# A lower bound from sets of anticommuting Pauli strings: one C–N π bond and one C–O σ bond of the singlet N[C]O with its N–C–O–H6 dihedral at 0°

The singlet CH₃NO (SMILES N[C]O), with its N–C–O–H6 dihedral at 0°. Bond lengths in Å: N–C 1.32; C–O 1.30. We keep 4 electrons in 4 localized RHF/6-31G* orbitals, and freeze the other 20. Filled in the mean field: 1 = σ(C–O), 2 = π(N–C). Empty: 3 = π*(N–C), 4 = σ*(C–O). Only the repulsion integrals that round to at least 30 millihartree in size are kept, and the mean field of the others is included in h.

H = Σ h_pq E_pq + ½ Σ (pq|rs) (E_pq E_rs − δ_qr E_ps), where E_pq = a†_p↑ a_q↑ + a†_p↓ a_q↓. It is defined by these rounded integrals, in units of 10 millihartree, with h_pq = h_qp and (pq|rs) = (qp|rs) = (rs|pq). Any others are zero.
h11 = −262, h22 = −168, h33 = −144, h44 = −122, h14 = 2, h23 = 5
(11|11) = 89, (11|22) = 31, (11|33) = 49, (11|44) = 73, (22|22) = 59, (22|33) = 41, (22|44) = 33, (33|33) = 55, (33|44) = 52, (44|44) = 69
(14|14) = 17, (23|23) = 8, (34|34) = 4
(11|14) = −10, (11|23) = −7, (22|14) = 4, (22|23) = 9, (33|14) = 6, (33|23) = −6, (44|23) = −7

Proved bounds are rounded outwards, and the gaps between them come from the printed numbers. Means, estimates and other approximate numbers below are rounded one at a time, so a list of them can miss its exact total in the last digit, and one that shows as zero may just be small. The bounds and gains that are used to compare choices come from unrounded coefficients, so a proof with rounded ones can differ from them. Choices that are combined are tuned again together, so their gains do not simply add.

The aim is to bound the lowest energy E with two up and two down electrons from below, mainly by using which terms of H anticommute.

## Pauli strings

Give each spin orbital a qubit, and write a string as its 4 up qubits, a dot and its 4 down qubits. The Jordan–Wigner mapping turns an occupation into (1 − Z)/2, and a hop a†_p a_q + a†_q a_p into (XZ…ZX + YZ…ZY)/2, running from p to q. With fixed numbers of up and down electrons, exchanging X and Y in a half that has an even number of each, as all of ours do, leaves a string's mean unchanged, and so does exchanging the two halves, in a ground state that is even or odd under reversing all spins. So we may add up the coefficients of such equivalent strings, and later use whichever of them is convenient. Then E is the mean, in that ground state, of
−363.5 + 73 ZIII·IIII + 37.5 IZII·IIII − 19.5 IIZI·IIII − 60 IIIZ·IIII + 15.5 ZZII·IIII + 24.5 ZIZI·IIII + 28 ZIIZ·IIII + 22.25 ZIII·ZIII + 15.5 ZIII·IZII + 24.5 ZIII·IIZI + 36.5 ZIII·IIIZ + 16.5 IZZI·IIII + 16.5 IZIZ·IIII + 14.75 IZII·IZII + 20.5 IZII·IIZI + 16.5 IZII·IIIZ + 24 IIZZ·IIII + 13.75 IIZI·IIZI + 26 IIZI·IIIZ + 17.25 IIIZ·IIIZ − 6 XZIX·IIII − 4 XIZX·IIII + 14 XZZX·IIII + 10 XZZX·ZIII − 4 XZZX·IZII − 6 XZZX·IIZI − 15 IXXI·IIII + 7 ZXXI·IIII + 7 IXXZ·IIII + 7 IXXI·ZIII − 9 IXXI·IZII + 6 IXXI·IIZI + 7 IXXI·IIIZ + 17 XZZX·XZZX + 8 IXXI·IXXI + 4 IIXX·IIXX

Each string P has P² = 1, so 1 ± P = (1 ± P)²/2 is a square. Bounding every string by itself gives E ≥ −363.5 − 653.5 = −1017.

## A trial state

H is small enough to diagonalize numerically, so we use the ground state and its energy to choose a short trial state, allowing up to nine configurations and 36 determinants in all. For an upper bound, mix these configurations, where |2200⟩ means a†_1↑ a†_1↓ a†_2↑ a†_2↓ acting on the vacuum, and so on:
φ1 = |2200⟩
φ2 = |0202⟩
φ3 = |2020⟩
The determinant |2200⟩ has the energy −2·262 − 2·168 + 89 + 59 + 4·31 = −588. By the Slater–Condon rules, the lower triangle of ⟨φi|H + 588|φj⟩ is
φ1: 0
φ2: 17, 268
φ3: 8, 0, 116
Take ψ = 50 φ1 − 3 φ2 − 3 φ3. Then ⟨ψ|H + 588|ψ⟩ = −4044 and ⟨ψ|ψ⟩ = 2518, so E ≤ −588 − 4044/2518 ≤ −589.60.

## Using the numbers of electrons

A term c P wastes |c| + c ⟨P⟩, which we work out, like the later slacks and sums of squares, from unrounded means. In ψ, the strings with only Z waste about 299.4, because they can't all take their best signs at once, and the others waste 128.0. But the numbers of electrons are fixed, so
M↑ = ZIII·IIII + IZII·IIII + IIZI·IIII + IIIZ·IIII
is zero. So we can add ½ (M B + B M) for any B, which is the product M B without the pairs of strings that anticommute. Each string in B adds its coefficient to all its products with a single Z, so it can reduce several of them at once. We can also subtract a product (1 ± P)(1 ± P′) of commuting strings, which is a square, and wastes little if one factor nearly vanishes in ψ. We let B have a constant, each single Z and each hop with a nonzero (pq|rr), and allow every product in which P and P′ are single Z, or are ZZ that share a Z. We expect good multiples to cancel the strings whose signs are wrong for ψ, and to leave large ones with the right sign, as the next step will need those. To find the multiples, we don't use ψ, but look ahead, and tune them for a high bound together with sets of anticommuting strings of any size, with a small penalty on the products. We keep those multiples throughout, though others may suit single strings or pairs better. With multiples that were tuned numerically, together with anticommuting sets, adding
M↑ (−13.75 − 11.5 ZIII·IIII − 4 IZII·IIII − 12.25 IIZI·IIII − 11.75 IIIZ·IIII − 19.25 IIII·ZIII − 6.5 IIII·IZII − 13.75 IIII·IIZI − 17.25 IIII·IIIZ + 4 XZZX·IIII − 7 IXXI·IIII − 7 IIII·IXXI)
and subtracting
3(1 + ZIII·IIII)(1 + IIII·ZIII) + 8.5(1 + ZIII·IIII)(1 − IIII·IIZI) + 8.25(1 + IZII·IIII)(1 + IIII·IZII) + 7.25(1 + IZII·IIII)(1 − IIII·IIIZ)
leaves the constant −430 and these strings.

| string | coefficient | mean in ψ |
| --- | --- | --- |
| ZIII·IIII | 44.75 | −0.99 |
| IIZI·IIII | −24.75 | 0.99 |
| IIIZ·IIII | −66.5 | 0.99 |
| ZIZI·IIII | 0.75 | −0.99 |
| ZIIZ·IIII | 4.75 | −1.00 |
| ZIII·IZII | −10.25 | 0.99 |
| IZZI·IIII | 0.25 | −1.00 |
| IZIZ·IIII | 0.75 | −0.99 |
| IZII·IIZI | 0.25 | −1.00 |
| IIZI·IIIZ | −5 | 0.99 |
| XZIX·IIII | −2 | 0.00 |
| XZZX·IIII | 14 | 0.00 |
| XZZX·ZIII | 10 | 0.00 |
| XZZX·IZII | −4 | 0.00 |
| XZZX·IIZI | −6 | 0.00 |
| IXXI·IIII | −15 | 0.00 |
| IXXI·IZII | −16 | 0.00 |
| IXXI·IIZI | −1 | 0.00 |
| XZZX·XZZX | 17 | −0.12 |
| IXXI·IXXI | 8 | −0.12 |
| IIXX·IIXX | 4 | 0.00 |

The products waste about 0.2. Now the strings with only Z waste about 1.2 and the others 94.0, and bounding each by itself gives E ≥ −430 − 255 = −685.

## Pairs of anticommuting strings

Two strings anticommute when the number of places at which they have different letters, neither of them I, is odd. If all the strings in A = Σ c P anticommute with each other, their cross terms cancel and A² = Σ c². So for any r ≥ √(Σ c²), r + A ≥ (r + A)²/2r ≥ 0, and the whole set costs r in place of Σ |c|. We take r to be that root, rounded up. A small term x that joins a large term z then adds only about x²/2z. So we expect a string whose mean is small to do best with a partner that is large and already has the right sign. A large string can be divided among several sets, and it is best divided in proportion to the sizes of its partners.

Searching numerically through the 97 inequivalent pairs for the best bound, and then dropping any that add little, gives these.

| set | r | slack in ψ |
| --- | --- | --- |
| −4.1 IIIZ·IIII − 2 XZIX·IIII | 4.57 | 0.50 |
| 28.45 ZIII·IIII + 14 XZZX·IIII | 31.71 | 3.46 |
| −20.4 IIIZ·IIII + 10 XZZX·ZIII | 22.72 | 2.47 |
| −8.1 IIIZ·IIII − 4 XZZX·IZII | 9.04 | 1.00 |
| −12.2 IIIZ·IIII − 6 XZZX·IIZI | 13.6 | 1.49 |
| −16.15 IIZI·IIII − 15 IXXI·IIII | 22.05 | 6.02 |
| −5 IIZI·IIIZ − 5.2 IXXI·IZII | 7.22 | 2.29 |
| −10.25 ZIII·IZII − 10.8 IZII·IXXI | 14.89 | 4.79 |
| 16.3 ZIII·IIII + 8 XZZX·XZZX | 18.16 | 1.02 |
| −18.3 IIIZ·IIII + 9 XZZX·XZZX | 20.4 | 1.16 |
| −8.6 IIZI·IIII + 8 IXXI·IXXI | 11.75 | 2.26 |
| 4.75 ZIIZ·IIII + 2.3 IIXX·IIXX | 5.28 | 0.53 |
| −3.4 IIIZ·IIII + 1.7 IIYY·IIXX | 3.81 | 0.43 |

That leaves, outside any set,
0.75 ZIZI·IIII + 0.25 IZZI·IIII + 0.75 IZIZ·IIII + 0.25 IZII·IIZI − IXXI·IIZI
whose sizes add up to 3, with a slack of about 1.02 in ψ.
Hence E ≥ −430 − 4.57 − 31.71 − 22.72 − 9.04 − 13.6 − 22.05 − 7.22 − 14.89 − 18.16 − 20.4 − 11.75 − 5.28 − 3.81 − 3 = −618.2.

## Larger sets

The same square shows that the means of anticommuting strings obey the uncertainty relation Σ ⟨P⟩² ≤ 1. The bound above, with its best shares, would be reached if each string had the mean −c/r of its set, or ±1 outside any set. A larger set can help only if those means break the relation. Repeat the numerical search, with sets of any size. Its result includes eight larger sets. The table has the three with the largest r, and for comparison four random sets, cut to their three largest strings. The last column is what each would add alone to the pairs' bound (computed, not proved).

| source | strings | means that reach the bound | their sum of squares | the same sum in ψ | gain |
| --- | --- | --- | --- | --- | --- |
| the search | IIIZ·IIII, XZZX·IIII, IIXX·IIXX | 0.90, −0.44, −0.44 | 1.19 | 0.99 | 1.0 |
| the search | ZIII·IIII, XZZX·ZIII, XZZX·XZZX | −0.90, −0.44, −0.44 | 1.19 | 1.00 | 1.6 |
| the search | IIZI·IIII, IXXI·IZII, IXXI·IXXI, IIYY·IIXX | 0.73, 0.72, −0.68, −0.44 | 1.72 | 1.00 | 3.4 |
| random | ZIII·IZII, XZZX·IZII, IIII·IXXI | 0.69, 0.44, 0.68 | 1.13 | 0.97 | 0.1 |
| random | XZIX·IIII, IYYI·IZII, IXXI·IXXI | 0.44, 0.72, −0.68 | 1.18 | 0.01 | 0.2 |
| random | XZZX·ZIII, IZII·XZZX, IIXX·IIXX | −0.44, 0.44, −0.44 | 0.58 | 0.00 | 0.0 |
| random | IXXI·IIII, IZII·IXXI, IIYY·IIYY | 0.68, 0.72, −0.44 | 1.18 | 0.00 | 0.2 |

In full, that search gives these sets.

| set | r | slack in ψ |
| --- | --- | --- |
| −5 IIZI·IIIZ − 4.6 IXXI·IIII − 1.9 IZII·XZZX | 7.06 | 2.13 |
| −10.25 ZIII·IZII − 6 XZZX·IIZI − 10.4 IIII·IXXI | 15.79 | 5.69 |
| 44.75 ZIII·IIII + 10 XZZX·ZIII + 17 XZZX·XZZX | 48.91 | 2.45 |
| −51.4 IIIZ·IIII + 14 XZZX·IIII + 2.1 IIXX·IIXX | 53.32 | 2.29 |
| −7.8 IIIZ·IIII − 2.1 XZZX·IZII + 0.3 IIXX·IIXX | 8.09 | 0.35 |
| −1.5 IIZI·IIII − IXXI·IIZI + 0.5 IXXI·IXXI + 0.1 IIXX·IIYY | 1.88 | 0.33 |
| −7.3 IIIZ·IIII − 2 XZIX·IIII + 0.3 IIYY·IIXX | 7.58 | 0.33 |
| −23.25 IIZI·IIII − 16 IXXI·IZII + 7.5 IXXI·IXXI + 1.2 IIYY·IIXX | 29.23 | 5.25 |

That leaves, outside any set,
0.75 ZIZI·IIII + 4.75 ZIIZ·IIII + 0.25 IZZI·IIII + 0.75 IZIZ·IIII + 0.25 IZII·IIZI
whose sizes add up to 6.75, with a slack of about 0.02 in ψ.
Hence E ≥ −430 − 7.06 − 15.79 − 48.91 − 53.32 − 8.09 − 1.88 − 7.58 − 29.23 − 6.75 = −608.61.

## Result

So −608.61 ≤ E ≤ −589.60 is proved for this Hamiltonian. The window is 19.01 wide (about 190 millihartree). Diagonalizing in floating point gives E ≈ −589.67, which isn't part of the proof.

# The same method for one C–Cl σ bond and two lone pairs of dichlorodifluoromethane

Dichlorodifluoromethane (CCl₂F₂, SMILES FC(F)(Cl)Cl, with its heavy atoms numbered from the left). Bond lengths in Å: C–Cl5 1.77. We keep 6 electrons in 4 localized RHF/6-31G* orbitals, and freeze the other 52. Filled in the mean field: 1 = sp(F1), 2 = σ(C–Cl5), 3 = p(F1). Empty: 4 = σ*(C–Cl5). Only the repulsion integrals that round to at least 30 millihartree in size are kept, and the mean field of the others is included in h.

H = Σ h_pq E_pq + ½ Σ (pq|rs) (E_pq E_rs − δ_qr E_ps), where E_pq = a†_p↑ a_q↑ + a†_p↓ a_q↓. It is defined by these rounded integrals, in units of 5 millihartree, with h_pq = h_qp and (pq|rs) = (qp|rs) = (rs|pq). Any others are zero.
h11 = −869, h22 = −525, h33 = −745, h44 = −376, h23 = −12, h24 = −47, h34 = 42
(11|11) = 200, (11|22) = 51, (11|33) = 168, (11|44) = 54, (22|22) = 132, (22|33) = 57, (22|44) = 111, (33|33) = 178, (33|44) = 60, (44|44) = 105
(13|13) = 27, (24|24) = 28
(11|24) = 9, (11|34) = −14, (22|24) = 6, (33|24) = 11, (33|34) = −14, (44|24) = 10

The aim is to bound the lowest energy E with three up and three down electrons from below, mainly by using which terms of H anticommute.

## Pauli strings

Give each spin orbital a qubit, and write a string as its 4 up qubits, a dot and its 4 down qubits. With fixed numbers of up and down electrons, exchanging X and Y in a half that has an even number of each, as all of ours do, leaves a string's mean unchanged, and so does exchanging the two halves, in a ground state that is even or odd under reversing all spins. So we may add up the coefficients of such equivalent strings, and later use whichever of them is convenient. Then E is the mean, in that ground state, of
−1887.75 + 509.5 ZIII·IIII + 254 IZII·IIII + 384.5 IIZI·IIII + 112.5 IIIZ·IIII + 25.5 ZZII·IIII + 70.5 ZIZI·IIII + 27 ZIIZ·IIII + 50 ZIII·ZIII + 25.5 ZIII·IZII + 84 ZIII·IIZI + 27 ZIII·IIIZ + 28.5 IZZI·IIII + 41.5 IZIZ·IIII + 33 IZII·IZII + 28.5 IZII·IIZI + 55.5 IZII·IIIZ + 30 IIZZ·IIII + 44.5 IIZI·IIZI + 30 IIZI·IIIZ + 26.25 IIIZ·IIIZ − 24 IXXI·IIII − 11 IXIX·IIII − 38 IXZX·IIII − 9 ZXZX·IIII − 9 IXZX·ZIII − 6 IXZX·IZII − 11 IXZX·IIZI − 10 IXZX·IIIZ + 42 IIXX·IIII + 14 ZIXX·IIII + 14 IIXX·ZIII + 14 IIXX·IIZI + 27 XZXI·XZXI + 28 IXZX·IXZX

Bounding every string by itself gives E ≥ −1887.75 − 2144.75 = −4032.5.

## A trial state

H is small enough to diagonalize numerically, so we use the ground state and its energy to choose a short trial state, allowing up to nine configurations and 36 determinants in all. For an upper bound, mix these configurations, where |2220⟩ means a†_1↑ a†_1↓ a†_2↑ a†_2↓ a†_3↑ a†_3↓ acting on the vacuum, and so on:
φ1 = |2220⟩
φ2 = |2022⟩
The determinant |2220⟩ has the energy −2·869 − 2·525 − 2·745 + 200 + 132 + 178 + 4·51 + 4·168 + 4·57 − 2·27 = −2718. By the Slater–Condon rules, the lower triangle of ⟨φi|H + 2718|φj⟩ is
φ1: 0
φ2: 28, 295
Take ψ = 10 φ1 − φ2. Then ⟨ψ|H + 2718|ψ⟩ = −265 and ⟨ψ|ψ⟩ = 101, so E ≤ −2718 − 265/101 ≤ −2720.62.

## Using the numbers of electrons

A term c P wastes |c| + c ⟨P⟩, which we work out, like the later slacks and sums of squares, from unrounded means. In ψ, the strings with only Z waste about 1060.4, and the others waste 251.5. But the numbers of electrons are fixed, so
M↑ = 2 + ZIII·IIII + IZII·IIII + IIZI·IIII + IIIZ·IIII
is zero. So we can add ½ (M B + B M) for any B, which is the product M B without the pairs of strings that anticommute. With multiples that were tuned numerically, together with anticommuting sets, adding
M↑ (−162.5 − 33.75 ZIII·IIII + 8.25 IZII·IIII − 36.75 IIZI·IIII + 6.75 IIIZ·IIII − 41.5 IIII·ZIII − 33 IIII·IZII − 44.5 IIII·IIZI + 14.5 IIII·IIIZ + 10 IXZX·IIII − 12.5 IIXX·IIII + 9 IIII·IXZX)
and subtracting
8.5(1 + ZIII·IIII)(1 + IIII·ZIII) + 3.75(1 − IIIZ·IIII)(1 − IIII·IIIZ) + 37(1 + IZIZ·IIII)(1 + IZII·IIIZ)
leaves the constant −2317.5 and these strings.

| string | coefficient | mean in ψ |
| --- | --- | --- |
| ZIII·IIII | 179.5 | −1.00 |
| IZII·IIII | 42 | −0.98 |
| IIZI·IIII | 59.5 | −1.00 |
| ZIII·IZII | −49 | 0.98 |
| ZIII·IIZI | −2 | 1.00 |
| IZIZ·IIII | 19.5 | −1.00 |
| IZII·IIZI | −49 | 0.98 |
| IXXI·IIII | −24 | 0.00 |
| IXIX·IIII | −1 | 0.00 |
| ZXZX·IIII | 1 | 0.00 |
| IXZX·IZII | 3 | 0.00 |
| IXZX·IIZI | −2 | 0.00 |
| IXZX·IIIZ | −1 | 0.00 |
| IIXX·IIII | 17 | 0.00 |
| ZIXX·IIII | 1.5 | 0.00 |
| IZXX·IIII | −12.5 | 0.00 |
| IIXX·ZIII | 14 | 0.00 |
| IIXX·IIZI | 14 | 0.00 |
| XZXI·XZXI | 27 | 0.00 |
| IXZX·IXZX | 28 | −0.20 |

The products waste about 0.1. Now the strings with only Z waste about 2.8 and the others 140.5, and bounding each by itself gives E ≥ −2317.5 − 546.5 = −2864.

## Pairs of anticommuting strings

Searching numerically through the 110 inequivalent pairs for the best bound, and then dropping any that add little, gives these.

| set | r | slack in ψ |
| --- | --- | --- |
| −17.3 IZII·IIZI − 9.3 IXXI·IIII | 19.65 | 2.69 |
| 2.8 IZIZ·IIII + 1.5 ZIYY·IIII | 3.18 | 0.38 |
| 23.5 IIZI·IIII − 12.5 IZXX·IIII | 26.62 | 3.12 |
| 26.3 IIZI·IIII + 14 IIYY·ZIII | 29.8 | 3.50 |
| 9.7 IIZI·IIII + 5.1 IIYY·IIZI | 10.96 | 1.26 |
| 16.7 IZIZ·IIII + 8.9 IIYY·IIZI | 18.93 | 2.23 |
| −27.5 ZIII·IZII − 14.7 IIII·IXXI | 31.19 | 4.23 |
| −5.6 ZIII·IZII + 3 IZII·IXZX | 6.36 | 0.87 |
| −3.7 ZIII·IZII − 2 IIZI·IXZX | 4.21 | 0.58 |
| −1.9 ZIII·IZII + IIII·ZXZX | 2.15 | 0.29 |
| −31.7 IZII·IIZI + 17 IIII·IIYY | 35.98 | 4.91 |
| 179.5 ZIII·IIII + 27 XZXI·XZXI | 181.52 | 2.02 |
| 42 IZII·IIII + 22.5 IXZX·IXZX | 47.65 | 2.03 |
| −10.3 ZIII·IZII + 5.5 IXZX·IXZX | 11.68 | 0.49 |

That leaves, outside any set,
−2 ZIII·IIZI − IXIX·IIII − IXZX·IIIZ
whose sizes add up to 4, with a slack of about 2.00 in ψ.
Hence E ≥ −2317.5 − 19.65 − 3.18 − 26.62 − 29.8 − 10.96 − 18.93 − 31.19 − 6.36 − 4.21 − 2.15 − 35.98 − 181.52 − 47.65 − 11.68 − 4 = −2751.38.

## Larger sets

Repeat the numerical search, with sets of any size. Its result includes nine larger sets. The table has the three with the largest r, and for comparison four random sets, cut to their three largest strings. The last column is what each would add alone to the pairs' bound (computed, not proved).

| source | strings | means that reach the bound | their sum of squares | the same sum in ψ | gain |
| --- | --- | --- | --- | --- | --- |
| the search | ZIII·IZII, IIII·IXXI, IZII·IXZX, IXZX·IXZX | 0.88, 0.47, −0.47, −0.47 | 1.45 | 1.00 | 5.0 |
| the search | IIZI·IIII, IXXI·IIII, IIYY·IIII, XZXI·XZXI | −0.88, 0.47, −0.47, −0.15 | 1.25 | 1.00 | 1.3 |
| the search | IZII·IIII, IXXI·IIII, IXZX·IZII, IXZX·IXZX | −0.88, 0.47, −0.47, −0.47 | 1.45 | 1.00 | 5.2 |
| random | IIZI·IIII, ZIXX·IIII, XZXI·XZXI | −0.88, −0.47, −0.15 | 1.02 | 1.00 | 0.0 |
| random | IXXI·IIII, IIYY·ZIII, IIZI·IIXX | 0.47, −0.47, −0.47 | 0.66 | 0.00 | 0.0 |
| random | IXZX·IIZI, IIXX·IIII, IIZI·IIXX | 0.47, −0.47, −0.47 | 0.67 | 0.00 | 0.0 |
| random | IXZX·IIZI, IIXX·ZIII, IIZI·IIXX | 0.47, −0.47, −0.47 | 0.66 | 0.00 | 0.0 |

In full, that search gives these sets.

| set | r | slack in ψ |
| --- | --- | --- |
| 3.6 IZIZ·IIII − 0.4 IXXI·IIII + 1.5 ZIYY·IIII | 3.93 | 0.33 |
| 17.4 IIZI·IIII − 2.2 IXXI·IIII + 7.3 IIYY·ZIII | 19 | 1.60 |
| 15.9 IZIZ·IIII − 2 IXXI·IIII + 6.7 IIYY·ZIII | 17.37 | 1.47 |
| 179.5 ZIII·IIII + 18.7 XZXI·XZXI | 180.48 | 0.98 |
| 42.1 IIZI·IIII − 5.3 IXXI·IIII + 17 IIYY·IIII + 4.8 XZXI·XZXI | 45.97 | 3.87 |
| −4.4 ZIII·IZII − 0.5 IIII·IXXI + IIII·ZXZX + 0.5 XZXI·XZXI | 4.57 | 0.26 |
| −25.1 IZII·IIZI − 3.3 IXXI·IIII − 2 IXZX·IIZI + 14 IIZI·IIXX + 3 XZXI·XZXI | 29.16 | 4.56 |
| 42 IZII·IIII − 5 IXXI·IIII + 1.5 IXZX·IZII + 10.4 IXZX·IXZX | 43.59 | 0.36 |
| −44.6 ZIII·IZII − 5.3 IIII·IXXI + 1.5 IZII·IXZX + 11 IXZX·IXZX | 46.27 | 0.37 |
| −23.9 IZII·IIZI − IXZX·IIIZ − 12.5 IIII·IZXX + 6.6 IXZX·IYZY | 27.79 | 3.06 |

That leaves, outside any set,
−2 ZIII·IIZI − IXIX·IIII
whose sizes add up to 3, with a slack of about 1.00 in ψ.
Hence E ≥ −2317.5 − 3.93 − 19 − 17.37 − 180.48 − 45.97 − 4.57 − 29.16 − 43.59 − 46.27 − 27.79 − 3 = −2738.63.

## Result

So −2738.63 ≤ E ≤ −2720.62 is proved for this Hamiltonian. The window is 18.01 wide (about 90 millihartree). Diagonalizing in floating point gives E ≈ −2720.66, which isn't part of the proof.